Ground-state bootstrap of coupled anharmonic modes

On the whole of ℝ³, with ħ = 1, H = ½(p_x² + p_y² + p_z²) + V and
  V = −2x² + 0.25x⁴ + y² + 0.5y⁴ + z² + 0.5x²z² + xy²z.
Bound the ground energy E₀ on both sides.

Bounds, including derived ones, are rounded outwards (lower ones down, upper ones up). Widths, growth factors and percentages come from the printed numbers.

The ground state is invariant under y → −y and (x, z) → (−x, −z). The partial derivatives of V are
  V_x = x³ + xz² + y²z − 4x
  V_y = 2xyz + 2y³ + 2y
  V_z = x²z + xy² + 2z
Stationarity, ⟨[H, O]⟩ = 0, gives
  O = xp_x: ⟨p_x²⟩ = ⟨x⁴⟩ + ⟨x²z²⟩ + ⟨xy²z⟩ − 4⟨x²⟩
  O = yp_y: ⟨p_y²⟩ = 2⟨xy²z⟩ + 2⟨y⁴⟩ + 2⟨y²⟩
  O = zp_z: ⟨p_z²⟩ = ⟨x²z²⟩ + ⟨xy²z⟩ + 2⟨z²⟩
  O = xp_z − zp_x: ⟨x²y²⟩ − ⟨xz³⟩ − ⟨y²z²⟩ + 6⟨xz⟩ = 0
So E₀ = ⟨ε⟩, with ε = 0.75x⁴ + 1.5x²z² + 3xy²z + 1.5y⁴ − 4x² + 2y² + 2z².

Every state has ⟨O†O⟩ ≥ 0, and the ground state also has ⟨O†[H, O]⟩ ≥ 0, as O cannot lower its energy. For O = ∂_x + W, with a polynomial W, these are ⟨P⟩ ≥ 0 and ⟨N⟩ ≥ 0, where
  P = xV_x + W² − W_x, N = ½V_xx − 2WV_x + 0.5|∇W|², and likewise in the other variables.

From below:
  O = ∂_x + 0.1x + 0.1z: P₁ = x⁴ + x²z² + xy²z − 3.99x² + 0.02xz + 0.01z² − 0.1
  O = ∂_y + 1.5y: P₂ = 2xy²z + 2y⁴ + 4.25y² − 1.5
  O = ∂_z + 0.1x + 1.4z: P₃ = x²z² + xy²z + 0.01x² + 0.28xz + 3.96z² − 1.4
  ε − 0.5P₁ − 0.5P₂ − 0.5P₃ = 0.25x⁴ + 0.5x²z² + xy²z + 0.5y⁴ − 2.01x² − 0.15xz − 0.125y² + 0.015z² + 1.5
This equals −2.6 + 0.015z² + 0.025y² + vᵀGv, where the positive pivots of G's Gaussian elimination show that it is a sum of squares:
  v = (xz + y², x², 1), G = [0.5, 0, −0.075; 0, 0.25, −1.005; −0.075, −1.005, 4.1], pivots ≈ 0.50, 0.25, 0.049
Hence E₀ ≥ −2.6.

Give weight 1 to x, y and z and weight 2 to each momentum. Both conditions, for all O up to a total weight, and stationarity, for products of two such O, form a semidefinite program in the moments. Its least and greatest ⟨H⟩ bound E₀, and its duals are checked exactly. The width between the bounds is relative to the zero-point energy, E₀ − min V ≈ 3.30.

constraints | free moments | lower | upper | width | seconds
⟨V⟩ with position moments only | 13 | −4.0001 | none | — | 0.1
weight 2, without ⟨O†[H, O]⟩ ≥ 0 | 12 | −2.54 | none | — | 0.1
weight 2 (13 operators) | 12 | −2.54 | 0.94 | 1.1 | 0.2
weight 3 (32 operators) | 32 | −0.86 | 0.53 | 0.42 | 0.5
weight 4 (71 operators) | 65 | −0.715 | −0.44 | 0.083 | 3
weight 5 (140 operators) | 129 | −0.7035 | −0.680 | 0.0071 | 46
weight 6 (259 operators) | 225 | −0.702245 | −0.6943 | 0.0024 | 290

Trial states give E₀ ≤ −0.669 (Hartree product) and E₀ ≤ −0.702146 (34 oscillator states a variable). The bootstrap's upper bound passes the first at weight 5.

With constraints left out at weight 4, each bound's distance from the opposite end of the best interval, [−0.702245, −0.702146], grows by the factor in brackets:

restriction | lower | upper
no product of two momenta | −0.749 (×3.6) | −0.24 (×1.8)
no O above weight 2 mixes variables | −1.04 (×26) | 0.35 (×4.0)
no O above weight 2 mixes three variables | −0.715 (×1.0) | −0.41 (×1.1)
⟨O†O⟩ only without momenta | −1.26 (×43) | −0.14 (×2.1)
⟨O†[H, O]⟩ ≥ 0 only to weight 3, stationarity kept | −0.86 (×12) | 0.53 (×4.7)

The same constraints bound other means. The further columns are uncertified.

mean of | certified at weight 4 | a loose optimum at weight 2, without ⟨O†[H, O]⟩ ≥ 0 | Hartree product state
x² | [2.82, 3.40] | 4.02 | 3.37
y² | [0.2858, 0.2902] | 0.33 | 0.28
z² | [0.233, 0.252] | 0.37 | 0.22
x²y² | [0.82, 1.00] | not fixed | 0.94
y²z² | [0.0746, 0.0775] | not fixed | 0.062
xz | [−0.173, −0.140] | −0.22 | −0.16
x⁴ | [11.5, 14.2] | 16.18 | 13.97
p_x² | [0.77, 1.23] | 0.064 | 1.20

The covariance of x² and y² is in [−0.17, 0.20], which leaves its sign open. The variance of x is at least 2.82, so the dipole sum rule makes its polarizability at least 4 × 2.82² ≥ 31.809. A Gaussian with variances 0.2, 0.27 and 0.22, centred at (1.8, 0, −0.09), gives E₀ ≤ −0.6414, above the best upper bound by 1.8% of the zero-point energy.